First hole band in a continuum model of alternately twisted trilayer WSe₂ at 3°, with a 5 meV bias

Take a moiré period of 6.3 nm and a mass of 0.43 mₑ, rounded so that a wave p = (h, j), in reciprocal vectors 60° apart, costs 118|p|² = 118(h² + hj + j²) meV. Summing over g = (1, 0), (−1, 1), (0, −1), and with illustrative couplings, one valley's holes see −22 Σ cos(g·r + 128°) + 2.5 in layer 1, −44 Σ cos(g·r − 128°) in layer 2 and −22 Σ cos(g·r + 128°) − 2.5 in layer 3. Tunnelling out of layer 2 multiplies by −24 Σ exp(iq·r), over q = (−1/3, −1/3), (2/3, −1/3), (−1/3, 2/3). Bloch vector k has p = k + G + K in layers 1 and 3 and k + G − K in layer 2, with K = (1/3, 1/3). G is any reciprocal vector. With bands E₁(k) ≤ E₂(k) ≤ …, bound the first one's width W and the gap Δ = min E₂ − max E₁, and test whether the band is topological.

Bounds not marked as approximate are rounded outwards (lower ones down, upper ones up), scaled squared distances up and margins down. Percentages and bounds on W and Δ come from the printed numbers.

The potential is at least −130.8 and the tunnelling at most 101.9 in norm, so H ≥ 118|p|² − 232.7. Using that on the waves beyond a cutoff, in the Schur complement, gives a lower matrix to set against Ritz's. At Γ and ±K, combine each wave with its turns by 120°, which takes (1, 0) to (−1, 1), and by 240°, weighted by 1, ωᵐ and ω²ᵐ, with ω = exp(2πi/3). H conserves this rotation index m, and the waves with |p|² ≤ 1/3 give these small matrices:

k | m | layer: diagonal entry | size of coupling | lowest level ≤ | with more waves
Γ | 0 | 1: 118/3 + 2.5 − 22 cos 128° ≈ 55.38; 2: 118/3 − 44 cos 128° ≈ 66.42; 3: 118/3 − 2.5 − 22 cos 128° ≈ 50.38 | 48, 48 | −8.6 | [−11.6, −11.5]
Γ | 1 | 1: 118/3 + 2.5 − 22 cos 248° ≈ 50.07; 2: 118/3 − 44 cos 248° ≈ 55.82; 3: 118/3 − 2.5 − 22 cos 248° ≈ 45.07 | 24, 24 | 17.4 | [1.3, 1.4]
Γ | 2 | 1: 118/3 + 2.5 − 22 cos 8° ≈ 20.05; 2: 118/3 − 44 cos 8° ≈ −4.24; 3: 118/3 − 2.5 − 22 cos 8° ≈ 15.05 | 24, 24 | −29.0 | [−35.6, −35.5]
K | 0 | 1: 118/3 + 2.5 − 22 cos 128° ≈ 55.38; 2: 0; 3: 118/3 − 2.5 − 22 cos 128° ≈ 50.38 | 24√3, 24√3 | −38.0 | [−49.8, −49.7]
K | 1 | 1: 118/3 + 2.5 − 22 cos 8° ≈ 20.05; 3: 118/3 − 2.5 − 22 cos 8° ≈ 15.05 | 0 | 15.1 | [−1.4, −1.3]
K | 2 | 1: 118/3 + 2.5 − 22 cos 248° ≈ 50.07; 3: 118/3 − 2.5 − 22 cos 248° ≈ 45.07 | 0 | 45.1 | [16.7, 16.8]
−K | 0 | 1: 2.5; 2: 118/3 − 44 cos 128° ≈ 66.42; 3: −2.5 | 24√3, 24√3 | −34.4 | [−38.5, −38.4]
−K | 1 | 2: 118/3 − 44 cos 8° ≈ −4.24 | – | −4.2 | [−30.4, −30.3]
−K | 2 | 2: 118/3 − 44 cos 248° ≈ 55.82 | – | 55.9 | [21.1, 21.2]

In the whole zone |k| ≤ 1/√3, and one lower matrix serves for all levels below 0 if the omitted waves lie higher:

waves | omitted waves at least | upper − lower for E₁ and E₂ at the corners
36 | 118(√(13/3) − 1/√3)² − 232.7 ≈ 34 | up to about 12
63 | 118(√(19/3) − 1/√3)² − 232.7 ≈ 211 | up to about 0.18
108 | 118(√(31/3) − 1/√3)² − 232.7 ≈ 588 | up to about 0.00060

The rotations and a mirror with complex conjugation leave 1/6 of the zone, a triangle with corners Γ = (0, 0), K′ = (2/3, −1/3) and K = (1/3, 1/3) (K′ is equivalent to −K). Cut it into cells, and let μ ≤ E₁ be the lower matrix's least eigenvalue. For any point c, μ − 118|k − c|² is concave in k, so its least value at the corners bounds the whole cell. With rounded entries, four triangles give E₁ ≥ −53.1:

corners | μ there | c | 118 × squared distance to c | least difference
Γ, (1/3, −1/6), (1/6, 1/6) | −35.6, −39.0, −44.0 | (0.21, 0.08) | 8.0, 5.4, 0.7 | −44.7
(1/6, 1/6), (1/3, −1/6), K | −44.0, −39.0, −49.8 | (0.33, 0.17) | 3.3, 13.3, 3.3 | −53.1
(1/3, −1/6), (1/2, 0), K | −39.0, −44.7, −49.8 | (0.33, 0.17) | 13.3, 3.5, 3.3 | −53.1
(1/3, −1/6), K′, (1/2, 0) | −39.0, −38.5, −44.7 | (0.49, −0.06) | 6.3, 6.9, 0.6 | −45.4

From above, freeze each cell's lowest state at its centre. Its energy is convex in k, so the corners prove E₁ ≤ −30.1:

corners | frozen state's energy there
Γ, (1/3, −1/6), (1/6, 1/6) | −30.3, −35.2, −39.4
(1/6, 1/6), (1/3, −1/6), K | −43.3, −30.1, −45.9
(1/3, −1/6), (1/2, 0), K | −30.6, −44.1, −45.4
(1/3, −1/6), K′, (1/2, 0) | −35.9, −34.2, −40.6

E₂ is bounded from below like E₁, after adding to the lower matrix a large multiple of the projector on the centre's lowest state, which has rank one. Conversely, E₁ ≤ −49.704 at K, E₁ ≥ −35.521 at Γ and E₂ ≤ −30.337 at K′, so Δ ≤ 5.184 and W ≥ 14.183. The slack is the distance to that, as a share of it. Now bisect the worst cell repeatedly, each half keeping its parent's bound if that is better. Here the corner values and distances aren't rounded.

triangles, at most | min E₁ ≥ | max E₁ ≤ | min E₂ ≥ | W ≤ | slack | time
4 | −52.7 | −30.1 | −32.4 | 22.6 | 59% | 0.3 s
16 | −49.73 | −35.01 | −30.35 | 14.72 | 3.8% | 1.4 s
64 | −49.723 | −35.520 | −30.341 | 14.203 | 0.14% | 2.1 s

So 14.183 ≤ W ≤ 14.203 and 5.179 ≤ Δ ≤ 5.184 meV. The band is isolated, with Δ/W ≥ 0.36, and has m = 2, 0 and 0 at Γ, K and −K. Up to sign, their sum is the Chern number modulo 3, so it isn't zero.

As the tunnelling varies from its 24 meV, these are the lowest state's m and the least margin by which it lies below the next:

tunnelling | Γ | K | −K
2 | 2, by 31 | 0, by 39 | 1, by 11
5 | 2, by 31 | 0, by 40 | 1, by 10
12 | 2, by 35 | 0, by 42 | 1, by 6.3
30 | 2, by 13 | 0, by 51 | 0, by 16

So bands 1 and 2 touch at −K between 12 and 30.